Lehmann's bounds on two ¹Σg⁺ levels of Li₂⁴⁺ beside two charges −1/2 (line, R = 0.8 bohr)

Two electrons move in the continuum around fixed point charges: Li(1), X(1), X(2) and Li(2) lie on a line in that order, with spacing R, where R = 0.8. In atomic units Ĥ = h₁ + h₂ + 1/r₁₂, with h = −∇²/2 − 3/r_Li(1) + (1/2)/r_X(1) + (1/2)/r_X(2) − 3/r_Li(2). Energies omit the Coulomb energy among the centres, −2·(3/2)/0.8 + (1/4)/0.8 − 2·(3/2)/1.6 + 9/2.4 = −1.5625. The point group is D∞h, of whose rotations about the z axis only multiples of 45° are used to sort the states. In the sector ¹Σg⁺ (totally symmetric), the levels are E₀ ≤ E₁ ≤ …, with each multiplet counted once. Enclose the lowest few together.

Energy bounds are rounded outwards (lower ones and ρ down, upper ones up), and certified gaps are rounded up. The height above E₀ and its percentage come from the printed bounds.

The states of h below −0.63 are counted by the eigenvalues above 1 of its Birman–Schwinger kernel. Expanding that in 2024 Sturmians, with a bound on the rest, shows that eigenvalue number 28 is at most 0.988, so there are only 27: 5×σg + 4×σu + 3×πu + 2×πg + 2×δg + δu + φu. Gaussian orbitals |i⟩ approximate those, and 2×σu + πu + 2×σg + πg more allow for correlation. Bounds on their residuals prove h ≥ Σ eᵢ|i⟩⟨i| − 0.63(1 − P), where P projects on all 35. These are the main ones used below, with their radius about the centre of |charge|, their mean inverse distance from each kind of centre (which shows where they sit) and their e:

orbital | √⟨r²⟩ | ⟨1/r_Li(1)⟩ | ⟨1/r_X(1)⟩ | e
1σg | 1.34 | 1.68 | 0.91 | −4.859
1σu | 1.35 | 1.71 | 0.90 | −4.813
2σg | 1.71 | 0.68 | 0.78 | −1.835
3σg | 2.7 | 0.53 | 0.52 | −1.554
2σu | 2.8 | 0.53 | 0.43 | −1.508
4σg | 3.7 | 0.37 | 0.38 | −0.956
3σu | 3.0 | 0.44 | 0.42 | −0.928

Without repulsion a configuration has its bare energy, the sum of its e. A state with an electron outside P is only known to lie above −4.859 − 0.63 = −5.489, a ceiling on every bound from these orbitals. Bazley's projection restores part of the repulsion: by Cauchy–Schwarz, 1/r₁₂ is at least the operator that is (Q r₁₂ Q)⁻¹ on a set Q of configurations and 0 elsewhere, so that replacement lowers every level.

Alone in Q, a configuration is lifted by 1/⟨r₁₂⟩, which is less than its true ⟨1/r₁₂⟩, while the others stay at their bare energies. The lowest few are:

sector | configuration | bare | ⟨r₁₂⟩ | bare + 1/⟨r₁₂⟩ | ⟨1/r₁₂⟩
¹Σg⁺ | (1σg)² | −4.859 − 4.859 = −9.718 | 1.623 | −9.10 | 1.12
¹Σg⁺ | (1σu)² | −4.813 − 4.813 = −9.626 | 1.633 | −9.01 | 1.15
¹Σg⁺ | 1σg 2σg | −4.859 − 1.835 = −6.694 | 2.004 | −6.19 | 0.669
¹Σg⁺ | 1σg 3σg | −4.859 − 1.554 = −6.413 | 2.694 | −6.04 | 0.536
¹Σg⁺ | 1σu 2σu | −4.813 − 1.508 = −6.321 | 2.826 | −5.97 | 0.517
¹Σg⁺ | 1σg 4σg | −4.859 − 0.956 = −5.815 | 3.712 | −5.55 | 0.355
¹Σg⁺ | 1σu 3σu | −4.813 − 0.928 = −5.741 | 3.028 | −5.41 | 0.442

That projection supplies a ρ ≤ Eₙ. Take the lowest n Ritz functions ψ of K correlated Gaussians, with upper bounds λ and residuals r = (Ĥ − λ)ψ. If their matrix of (Ĥ − x)(Ĥ − ρ) has k negative eigenvalues, then at least k levels lie between x and ρ, so Eₙ₋ₖ > x. That is Lehmann's bound. Even with half its kinetic energy, h is certified to stay above −11.3. So with T the electrons' kinetic energy and any s > 0, Ĥ + c ≥ (T + s)/2 for c = 22.6 + s/2. Dividing the product by Ĥ + c gives a weighted bound, in which (ρ + c)μ takes the place of ‖r‖² when x is near λ, for a certified μ ≥ 2⟨r|(T + s)⁻¹|r⟩. For comparison, "one by one" estimates the gap from applying that to single functions from the top down, each taking as its ρ the better of the result for the level above and Bazley's bound on it.

¹Σg⁺ has 7·8/2 (σg⊗σg) + 6·7/2 (σu⊗σu) + 4·5/2 (πu⊗πu) + 3·4/2 (πg⊗πg) + 2·3/2 (δg⊗δg) + 1·2/2 (δu⊗δu) + 1·2/2 (φu⊗φu) = 70 configurations. With Q made from the lowest orbitals:

orbitals | size of Q | E₀ ≥ | E₁ ≥ | E₂ ≥
1 | 1 | −9.626 | −9.102 | −6.694
2 | 2 | −9.277 | −8.319 | −6.694
3 | 4 | −9.276 | −8.299 | −6.413
5 | 5 | −9.276 | −8.298 | −6.413
7 | 10 | −9.272 | −8.279 | −6.185
12 | 16 | −9.272 | −8.271 | −6.178
18 | 29 | −9.271 | −8.269 | −6.174
27 | 39 | −9.271 | −8.264 | −6.174
31 | 54 | −9.268 | −8.216 | −6.158
35 | 70 | −9.265 | −8.128 | −6.153

Take n = 2, ρ = −6.153, s = 5 and c = 25.1. In brackets is each Ritz value's gap to its weighted lower bound, with both rounded outwards:

K | λ₀ | λ₁ | seconds
8 | −9.240 (0.325) | −7.886 (1.581) | 0.3
16 | −9.254 (0.079) | −7.963 (0.248) | 0.6
32 | −9.2587 (0.0136) | −7.973 (0.031) | 1.6
64 | −9.2595 (0.0013) | −7.9744 (0.0032) | 5.3
128 | −9.259644 (0.000093) | −7.97457 (0.00027) | 20
256 | −9.259649 (0.000014) | −7.974582 (0.000043) | 85

At K = 256, the certified gaps compare with the estimates from the matrix's diagonal alone:

level | ‖r‖²/(ρ − λ) | unweighted gap | μ(ρ + c)/(ρ − λ) | weighted gap | one by one
E₀ | 0.398/3.106649 ≈ 0.13 | 0.13 | 2.13×10⁻⁶·18.947/3.106649 ≈ 1.3×10⁻⁵ | 0.000014 | 2.8×10⁻⁵
E₁ | 0.399/1.821582 ≈ 0.22 | 0.22 | 4.05×10⁻⁶·18.947/1.821582 ≈ 4.2×10⁻⁵ | 0.000043 | 4.2×10⁻⁵

level | leading configurations (uncertified) | best enclosure | height above E₀
E₀ | (1σg)² 54%, (1σu)² 46% | [−9.259663, −9.259649] | —
E₁ | (1σu)² 52%, (1σg)² 44% | [−7.974625, −7.974582] | [1.285024, 1.285081] (±0.0022%)